The mixture A₃B₃ in a two-dimensional trap, with Coulomb forces

Three bosons A of mass 2 and three bosons B of mass 3 move in ℝ², each with p²/2m + ½mx² (ħ = ω = 1). A pair at distance r has V = 2.25/r for AA, V = 1.5/r for AB and V = 1/r for BB. E is the ground-state energy.

Bounds, including those on the pairs' levels, are rounded outwards (lower ones down, upper ones up). The gap and its percentage come from the printed numbers.

The total mass is 6 + 9 = 15. Post's identity makes H − 1 a sum of pair terms ½wp² + ½kr² + V, with k = mm′/15 and w = (m + m′)²/(15mm′). Bazley's projection certifies their levels.
pair | number | k | w | √(wk) | first order | level ≥
AA | 3 | 4/15 | 4/15 | 0.2667 | 0.2667 + 3.9880 | 1.8867
AB | 9 | 2/5 | 5/18 | 0.3333 | 0.3333 + 2.9124 | 1.7331
BB | 3 | 3/5 | 4/15 | 0.4000 | 0.4000 + 2.1708 | 1.6046
So E ≥ 1 + 3 × 1.8867 + 9 × 1.7331 + 3 × 1.6046 = 27.0718.

The internal kinetic energy of A₃ and B₃ can be reshared, since any normalized mix of pᵢ − P/N, pⱼ − P′/N′ and two species' relative momentum is conjugate to r, with P and P′ their total momenta. A share s from N bosons of total mass M gives like pairs w = 4s/M, and n unlike pairs √w = Σ√(s(N − 1)²/Mn) + √((M + M′)²/15MM′n). A gives 0.41 (was 2/5) to AA and 0.59 (was 3/5) to AB; B gives 0.41 (was 2/5) to AB and 0.59 (was 3/5) to BB (0.42 s to optimize).
pair | w, rounded down | √(wk) | first order | level ≥
AA | 0.41 × 2/3 ≥ 0.27333 | 0.2700 | 0.2700 + 3.9635 | 1.8895
AB | [√(0.59 × 2/27) + √(0.41 × 4/81) + √(5/162)]² ≥ 0.27775 | 0.3333 | 0.3333 + 2.9125 | 1.7330
BB | 0.59 × 4/9 ≥ 0.26222 | 0.3967 | 0.3967 + 2.1799 | 1.6018
Now E ≥ 1 + 3 × 1.8895 + 9 × 1.7330 + 3 × 1.6018 = 27.0709.

From above take exp(−½Σar²), with a = 0.0034 for AA, 0.11 for AB and 0.19 for BB. A pair has ⟨r²⟩ = R and ⟨1/r⟩ = √(π/R), where R is its resistance in a network of conductances a. Modes within A have stiffness 3 × 0.0034 + 3 × 0.11 = 0.3402 and within B have stiffness 3 × 0.11 + 3 × 0.19 = 0.9. Energies are rounded up.
pair | R | (1/2)a(1/m + 1/m′) | (1/2)kR | ⟨V⟩ | all such pairs
AA | 2/0.3402 ≈ 5.879 | 0.0017 | 0.7839 | 1.6448 | 7.2912
AB | (2/3)/0.3402 + (2/3)/0.9 + 1/0.9900 ≈ 3.7105 | 0.0459 | 0.7421 | 1.3803 | 19.5147
BB | 2/0.9 ≈ 2.22222 | 0.0634 | 0.6667 | 1.1890 | 5.7573
With the centre of mass, E ≤ 33.5632.

So 27.0718 ≤ E ≤ 33.5632. The gap 6.4914 is 31% of the trial state's Σ|⟨V⟩| = 20.9, and resharing left a wider one, 6.4923, with its rounded shares and levels. Gaussians of the unrounded widths overshoot the reshared levels by totals of 1.6873 for AA, 3.8415 for AB and 0.9387 for BB, leaving 0.0248 for the trial state's extra kinetic energy and rounding.

Scaling every V gives:
V for AB | A's share to AB | Post | reshared | upper
0.3/r | 0.59 | 12.542 | 12.543 | 13.497
6/r | 0.6 | 60.248 | 60.248 | 81.725